Lehmann's bounds on three ¹Σ⁺ levels of NeBe¹²⁺ at R = 0.3 bohr

Two electrons move in the continuum around fixed nuclei: Ne and Be are a distance R apart, where R = 0.3. In atomic units Ĥ = h₁ + h₂ + 1/r₁₂, with h = −∇²/2 − 10/r_Ne − 4/r_Be. Energies omit the nuclear repulsion, 40/0.3 ≈ 133.333. The point group is C∞v, of whose rotations about the z axis only multiples of 45° are used to sort the states. In the sector ¹Σ⁺ (totally symmetric), the levels are E₀ ≤ E₁ ≤ …, with each multiplet counted once. Enclose the lowest few together.

Energy bounds are rounded outwards (lower ones and ρ down, upper ones up), and certified gaps are rounded up. Heights above E₀ and their percentages come from the printed bounds.

The states of h below −4.9 are counted by the eigenvalues above 1 of its Birman–Schwinger kernel. Expanding that in 1300 Sturmians, with a bound on the rest, shows that eigenvalue number 31 is at most 0.915, so there are only 30: 10×σ + 6×π + 3×δ + φ. Gaussian orbitals |i⟩ approximate those, and 3×π + 5×σ + δ more allow for correlation. Bounds on their residuals prove h ≥ Σ eᵢ|i⟩⟨i| − 4.9(1 − P), where P projects on all 43. These are the main ones used below, with their radius about the centre of charge, their mean inverse distance from each kind of centre (which shows where they sit) and their e:

orbital | √⟨r²⟩ | ⟨1/r_Ne⟩ | ⟨1/r_Be⟩ | e
1σ | 0.185 | 9.90 | 3.60 | −63.727
2σ | 0.357 | 3.62 | 5.35 | −29.048
3σ | 0.583 | 2.77 | 1.78 | −19.108
4σ | 0.90 | 1.56 | 1.89 | −11.845
5σ | 0.75 | 1.72 | 1.81 | −11.503
6σ | 1.2 | 1.32 | 0.99 | −9.168
7σ | 1.7 | 0.87 | 0.99 | −6.483

Without repulsion a configuration has its bare energy, the sum of its e. A state with an electron outside P is only known to lie above −63.727 − 4.9 = −68.627, a ceiling on every bound from these orbitals. Bazley's projection restores part of the repulsion: by Cauchy–Schwarz, 1/r₁₂ is at least the operator that is (Q r₁₂ Q)⁻¹ on a set Q of configurations and 0 elsewhere, so that replacement lowers every level.

Alone in Q, a configuration is lifted by 1/⟨r₁₂⟩, which is less than its true ⟨1/r₁₂⟩, while the others stay at their bare energies. The lowest few are:

sector | configuration | bare | ⟨r₁₂⟩ | bare + 1/⟨r₁₂⟩ | ⟨1/r₁₂⟩
¹Σ⁺ | (1σ)² | −63.727 − 63.727 = −127.454 | 0.2196 | −122.90 | 6.21
¹Σ⁺ | 1σ 2σ | −63.727 − 29.048 = −92.775 | 0.3699 | −90.07 | 3.71
¹Σ⁺ | 1σ 3σ | −63.727 − 19.108 = −82.835 | 0.5367 | −80.97 | 2.62
¹Σ⁺ | 1σ 4σ | −63.727 − 11.845 = −75.572 | 0.8730 | −74.43 | 1.54
¹Σ⁺ | 1σ 5σ | −63.727 − 11.503 = −75.230 | 0.7268 | −73.85 | 1.73
¹Σ⁺ | 1σ 6σ | −63.727 − 9.168 = −72.895 | 1.120 | −72.00 | 1.26
¹Σ⁺ | 1σ 7σ | −63.727 − 6.483 = −70.210 | 1.592 | −69.58 | 0.862

That projection supplies a ρ ≤ Eₙ. Take the lowest n Ritz functions ψ of K correlated Gaussians, with upper bounds λ and residuals r = (Ĥ − λ)ψ. If their matrix of (Ĥ − x)(Ĥ − ρ) has k negative eigenvalues, then at least k levels lie between x and ρ, so Eₙ₋ₖ > x. That is Lehmann's bound. Even with half its kinetic energy, h is certified to stay above −116. So with T the electrons' kinetic energy and any s > 0, Ĥ + c ≥ (T + s)/2 for c = 232 + s/2. Dividing the product by Ĥ + c gives a weighted bound, in which (ρ + c)μ takes the place of ‖r‖² when x is near λ, for a certified μ ≥ 2⟨r|(T + s)⁻¹|r⟩. For comparison, "one by one" estimates the gap from applying that to single functions from the top down, each taking as its ρ the better of the result for the level above and Bazley's bound on it.

¹Σ⁺ has 15·16/2 (σ⊗σ) + 9·10/2 (π⊗π) + 4·5/2 (δ⊗δ) + 1·2/2 (φ⊗φ) = 176 configurations. With Q made from the lowest orbitals:

orbitals | size of Q | E₀ ≥ | E₁ ≥ | E₂ ≥ | E₃ ≥
1 | 1 | −122.901 | −92.775 | −82.835 | −75.572
2 | 3 | −122.785 | −89.983 | −82.835 | −75.572
4 | 4 | −122.765 | −89.977 | −82.835 | −75.572
5 | 7 | −122.660 | −89.969 | −80.883 | −75.572
7 | 16 | −122.635 | −89.858 | −80.873 | −74.371
13 | 22 | −122.626 | −89.853 | −80.870 | −74.368
17 | 52 | −122.590 | −89.816 | −80.780 | −74.312
30 | 83 | −122.575 | −89.813 | −80.752 | −74.312
36 | 121 | −122.417 | −89.619 | −80.631 | −74.214
43 | 176 | −121.830 | −89.361 | −80.414 | −74.127

Take n = 3, ρ = −74.13, s = 50 and c = 257. In brackets is each Ritz value's gap to its weighted lower bound, with both rounded outwards:

K | λ₀ | λ₁ | λ₂ | seconds
12 | −121.127 (2.682) | −87.969 (24.539) | −79.595 (30.114) | 0.3
24 | −121.321 (0.680) | −88.983 (4.459) | −80.149 (8.893) | 0.6
48 | −121.380 (0.106) | −89.129 (0.661) | −80.300 (1.171) | 1.6
96 | −121.3898 (0.0098) | −89.149 (0.057) | −80.316 (0.097) | 3.6
192 | −121.3906 (0.0011) | −89.1514 (0.0055) | −80.3179 (0.0099) | 12
384 | −121.39070 (0.00012) | −89.15155 (0.00087) | −80.3180 (0.0014) | 47

At K = 384, the certified gaps compare with the estimates from the matrix's diagonal alone:

level | ‖r‖²/(ρ − λ) | unweighted gap | μ(ρ + c)/(ρ − λ) | weighted gap | one by one
E₀ | 54.9/47.26070 ≈ 1.2 | 1.2 | 2.73×10⁻⁵·182.87/47.26070 ≈ 0.00011 | 0.00012 | 0.00014
E₁ | 43.9/15.02155 ≈ 2.9 | 3.0 | 7.07×10⁻⁵·182.87/15.02155 ≈ 0.00086 | 0.00087 | 0.0014
E₂ | 60.8/6.1880 ≈ 9.8 | 9.9 | 4.44×10⁻⁵·182.87/6.1880 ≈ 0.0013 | 0.0014 | 0.0013

level | leading configurations (uncertified) | best enclosure | height above E₀
E₀ | (1σ)² over 99% | [−121.39082, −121.39070] | —
E₁ | 1σ 2σ over 99% | [−89.15242, −89.15155] | [32.23828, 32.23927] (±0.0015%)
E₂ | 1σ 3σ 99% | [−80.3194, −80.3180] | [41.07130, 41.07282] (±0.0019%)